Consistent marginals for the spin-(1, ½) Heisenberg comb

Each cell n ∈ ℤ has spins aₙ and bₙ of lengths 1 and ½ (ħ = 1), and

H = Σₙ [aₙ·aₙ₊₁ + 0.25 aₙ·bₙ].

Bound the ground-state energy per cell, e, by requiring a cluster's density matrix to look translation invariant.

Gaps and percentages come from the printed, rounded numbers, unless stated otherwise.

On the consecutive sites a₁, b₁, a₂, b₂, a₃ (written a₁…a₃), sharing each term equally among its copies gives

K = (1/2) (a₁·a₂ + a₂·a₃) + (1/8) (a₁·b₁ + a₂·b₂),

whose translates add up to H. The lowest sectors of K begin at −1.538 for total spin 0 (4 multiplets), −1.63474 for 1 (9) and −1.494 for 2 (8). So e ≥ −1.6348 (bounds are verified and rounded outwards). Averaged over translations, the true state has the same reduced density matrix (marginal) on a₁b₁a₂ and a₂b₂a₃, and minimizing ⟨K⟩ under that condition raises the bound to −1.5893. To see what matters, each row below requires one more operator to have the same mean on all its copies in the cluster. Each was picked for its gain and simplicity, from up to 13 tried at that step.

operator | copies' means in the previous optimal density matrix | e ≥ | part of the full gain so far
aₙ·bₙ | −0.83, −0.37 | −1.59651 | 84%
bₙ·aₙ₊₁ | 0.37, 0.47 | −1.58931 | 99.98%

The multipliers of these conditions add terms that cancel between translates. Rounded, they give the certificate

K′ = 0.5 a₁·a₂ + 0.5 a₂·a₃ − 0.1 a₁·b₁ + 0.35 a₂·b₂ − 0.2 b₁·a₂ + 0.2 b₂·a₃.

The lowest sectors of K′ begin at −1.523 for total spin 0, −1.58932 for 1 and −1.548 for 2. So e ≥ −1.5894. The last row's −1.58931 uses the multipliers before rounding, and the full −1.5893 uses all the conditions, in separate certificates.

On b₁…a₄, equal shares give −1.6348, and equal marginals on b₁…a₃ and b₂…a₄ give −1.5669.

operator | copies' means in the previous optimal density matrix | e ≥ | part of the full gain so far | lost if only this row is dropped (from unrounded values)
aₙ·bₙ | −0.83, −0.37 | −1.59651 | 56% | 62%
bₙ·aₙ₊₁ | −0.30, 0.37, 0.47 | −1.5827 | 77% | 35%
bₙ·aₙ₊₂ | −0.34, −0.59 | −1.5704 | 95% | 22%
bₙ·bₙ₊₁ | −0.32, −0.55 | −1.5678 | 99% | 4%

Rounded, the multipliers of these conditions give

K″ = 0.5 a₂·a₃ + 0.5 a₃·a₄ − 0.04 a₂·b₂ + 0.29 a₃·b₃ + 0.08 b₁·a₂ − 0.26 b₂·a₃ + 0.18 b₃·a₄ + 0.1 b₁·a₃ − 0.1 b₂·a₄ + 0.02 b₁·b₂ − 0.02 b₂·b₃.

The lowest sectors of K″ begin at −1.567 for total spin ½, −1.56924 for 3/2 and −1.526 for 5/2. So e ≥ −1.5693. The last row's −1.5678 uses the multipliers before rounding, and the full −1.5669 uses all the conditions, in separate certificates.

Matrix-product states of bond dimension χ give e ≤ −1.450 (χ = 2), −1.474 (χ = 4), −1.485 (χ = 8) and −1.487 (χ = 16 to 32). The best product state found has −1.125, so the correlation energy is about 0.362. The table's three lower bounds impose no condition, equal means for the terms of H, and equal marginals. The gap from the third to −1.487 is given relative to the correlation energy.

best cluster tried of each length | states | no condition | terms of H | marginals | gap | time
a₁b₁a₂ | 18 | −2.035 | −2.035 | −2.035 | 151% | 0.3 s
a₁…b₂ | 36 | −2.035 | −2.035 | −2.035 | 151% | 0.04 s
a₁…a₃ | 108 | −1.6348 | −1.59651 | −1.5893 | 28% | 0.08 s
b₁…a₄ | 216 | −1.6348 | −1.59651 | −1.5669 | 22% | 0.1 s
a₁…a₄ | 648 | −1.623 | −1.5821 | −1.564 | 21% | 0.2 s
a₁…b₄ | 1296 | −1.624 | −1.582 | −1.564 | 21% | 0.3 s
a₁…a₅ | 3888 | −1.575 | −1.536 | −1.519 | 8.8% | 6 s

Hence −1.519 ≤ e ≤ −1.487. The lower bound comes from the marginals on a₁…a₅, by a separate certificate that is not printed. On a₁…a₅, operators outside H close 35% of the gap left at −1.536.

uncertified mean | optimum on 5 spins | on 9 | trial state
aₙ·aₙ₊₁ | −1.444 | −1.387 | −1.359
aₙ·bₙ | −0.581 | −0.525 | −0.514
bₙ·aₙ₊₁ | 0.487 | 0.429 | 0.410

The optimum has entropy 1.59 bits on a₁…a₃ but 2.25 on a₁b₁a₂, a drop that no translation-invariant state can have. On a₁…a₅ the drop is 0.78 bits.

With coefficient g on O = aₙ·bₙ, equal marginals within a₁…b₄ and freshly optimized trial states with χ ≤ 16 give:

g | e ≥ | e ≤ | product state | gap | ⟨O⟩ at the optimum | in the trial state
0.125 | −1.517 | −1.430 | −1.063 | 24% | −0.264 | −0.378
0.25 | −1.564 | −1.487 | −1.125 | 21% | −0.467 | −0.512
0.375 | −1.631 | −1.557 | −1.188 | 20% | −0.595 | −0.604
0.5 | −1.711 | −1.637 | −1.250 | 19% | −0.681 | −0.674
0.75 | −1.896 | −1.819 | −1.375 | 17% | −0.789 | −0.775